Free energy of the Ising model with couplings of both signs on the NbO net with two types of bond

The infinite NbO net has sites A, B and C in each cell (x,y,z). With a bare letter meaning cell 0, the bonds of type 1 are the translates of A–B, A–B(−1,−1,0), A–C and A–C(−1,0,−1); those of type 2 are the translates of B–C(0,1,0) and B–C(0,0,−1). Each site has a spin + or −, and δᵢⱼ is 1 for equal spins and 0 otherwise. The Boltzmann weight has a factor (5/4)^δᵢⱼ for each bond of type 1 and (1/10)^δᵢⱼ for each bond of type 2. Up to a shift of the energy's zero, that is H = −ΣJσᵢσⱼ with βJ₁ = 0.112 and βJ₂ = −1.151. Z sums these weights on a box of N sites with free boundaries. Bound p = lim (ln Z)/N, which is −βf per site.

Bounds are rounded outwards (lower ones down, upper ones up), and the gaps between them come from the printed numbers.

Label sublattices by x + y + z mod 2, and give the states +, − independent probabilities (12/17, 5/17) on A₀; (5/17, 12/17) on A₁; (97/98, 1/98) on B₀ and C₀; (1/98, 97/98) on B₁ and C₁. By Gibbs–Bogoliubov, p is at least any state's entropy plus its mean log weight, here 0.23989 + 0.93557 ln(5/4) + 0.01347 ln(1/10), so p ≥ 0.4176.

Order the sites by z, then y, then x, then letter, and write the weight as a product of one factor W per site, which depends on that site and on a few earlier ones, its shield. Summing over the last site turns its W into a number R(shield), and so on backwards, so each site multiplies Z by between min R and max R. Moving a positive factor from some sites in one W to their translates in another leaves p unchanged, and can make R more even. Each site is numbered 0, and its shield 1, 2, … is the first k of its list.
A: B(−1,−1,0), C(−1,0,−1), B(0,−1,0), C(0,0,−1), C(0,1,−1), C(−1,0,0), B(−1,0,0), C(0,−1,0), C(1,1,−1), C(−1,1,−1), B(1,−1,0), C(1,0,−1)
B: A, C(0,0,−1), C(0,1,−1), B(−1,0,0), C(1,1,−1), C(−1,1,−1), C(1,0,−1), B(0,−1,0), C(−1,0,0), B(1,−1,0), C(1,2,−1), C(0,2,−1)
C: A, B(0,−1,0), C(−1,0,0), C(0,−1,0), B, B(1,−1,0), C(−1,−1,0), C(1,−1,0), B(−1,0,0), C(1,0,−1), C(−2,−1,0), C(−1,−2,0)
Shield states are listed up to reversing all spins.

With nothing moved, only the sites that interact with site 0 matter.
A: W = (5/4)^(δ₀₁ + δ₀₂), so R(++) = 25/16 + 1 = 41/16, R(+−) = 2×5/4 = 5/2.
B: W = (5/4)^δ₀₁ · (1/10)^δ₀₂, so R(++) = 1/8 + 1 = 9/8, R(+−) = 5/4 + 1/10 = 27/20.
C: W = (5/4)^δ₀₁ · (1/10)^δ₀₂, so R(++) = 1/8 + 1 = 9/8, R(+−) = 5/4 + 1/10 = 27/20.
Hence 5/2 × 9/8 × 9/8 ≤ e^(3p) ≤ 41/16 × 27/20 × 27/20, and 0.383 ≤ p ≤ 0.514.

At k = 3, move factors from 1,2 of C to 0,3 of A.
A: W = (5/4)^(δ₀₁ + δ₀₂) · (5/6)^δ₀₃, so R(+++) = 125/96 + 1 = 221/96, R(++−) = 25/16 + 5/6 = 115/48, R(+−+) = R(+−−) = 25/24 + 5/4 = 55/24.
B: W = (5/4)^δ₀₁ · (1/10)^δ₀₂, so R(+++) = R(++−) = 1/8 + 1 = 9/8, R(+−+) = R(+−−) = 5/4 + 1/10 = 27/20.
C: W = (5/4)^δ₀₁ · (1/10)^δ₀₂ · (6/5)^δ₁₂, and R = 3/20 + 6/5 = 27/20 always.
Hence 55/24 × 9/8 × 27/20 ≤ e^(3p) ≤ 115/48 × 27/20 × 27/20, and 0.415 ≤ p ≤ 0.492.

At k = 4, move factors from 1,2 of B to 0,4 of A and 1,2 of C to 0,3 of A.
A: W = (5/4)^(δ₀₁ + δ₀₂) · (5/6)^(δ₀₃ + δ₀₄), so R(++++) = 625/576 + 1 = 1201/576, R(+++−) = R(++−+) = 125/96 + 5/6 = 205/96, R(++−−) = 25/16 + 25/36 = 325/144, R(+−++) = R(+−−−) = 125/144 + 5/4 = 305/144, R(+−+−) = R(+−−+) = 2×25/24 = 25/12.
B: W = (5/4)^δ₀₁ · (1/10)^δ₀₂ · (6/5)^δ₁₂, and R = 3/20 + 6/5 = 27/20 always.
C: W = (5/4)^δ₀₁ · (1/10)^δ₀₂ · (6/5)^δ₁₂, and R = 3/20 + 6/5 = 27/20 always.
Hence 25/12 × 27/20 × 27/20 ≤ e^(3p) ≤ 325/144 × 27/20 × 27/20, and 0.444 ≤ p ≤ 0.472.

Next, arbitrary moved factors are optimized for each side separately, the lower one by a local search. The upper bound is then the Markov entropy decomposition, which replaces the entropy per site by that of a site given its shield. Gaps are relative to Δ = p − 0.0744, the gain over uniformly random states, which is 0.378 at the midpoint of the best bounds.
k | shield states | p ≥ | p ≤ | gap/Δ | time
2 | 6 | 0.383 | 0.514 | 35% | 0.06 s
3 | 12 | 0.415 | 0.491 | 20% | 0.07 s
4 | 24 | 0.444 | 0.468 | 6.3% | 0.07 s
5 | 48 | 0.445 | 0.466 | 5.6% | 0.09 s
6 | 96 | 0.445 | 0.465 | 5.3% | 0.1 s
8 | 384 | 0.447 | 0.458 | 2.9% | 0.3 s
10 | 1,536 | 0.4511 | 0.4539 | 0.74% | 1 s
12 | 6,144 | 0.4514 | 0.4535 | 0.56% | 6 s

Adding C(0,0,−1) for A, B(−1,0,0) for B and C(0,−1,0) for C at k = 4 divides the gap by 3.2. The table's lower bounds first beat the product state's at k = 4. The Bethe approximation, 0.4516, is not excluded by the bounds. At k = 8, the upper bound is 0.514 with nothing moved, no better with one-site factors and 0.458 with pairs, as with all factors.

The local distribution that attains the k = 12 upper bound has, uncertified, ⟨δᵢⱼ⟩ = 0.581 on type 1 and ⟨δᵢⱼ⟩ = 0.088 on type 2, against 0.702 and 0.020 in the product state. With the weight (1/10)^(δᵢⱼ) changed to w^(δᵢⱼ), the bounds on p are these.
w | product state ≥ | k = 8 ≥ | k = 8 ≤
1/20 | 0.413 | 0.414 | 0.431
1/15 | 0.414 | 0.425 | 0.440
1/10 | 0.417 | 0.447 | 0.458
1/8 | 0.421 | 0.4627 | 0.4718
1/6 | 0.428 | 0.4878 | 0.4949
1/4 | 0.452 | 0.5349 | 0.5393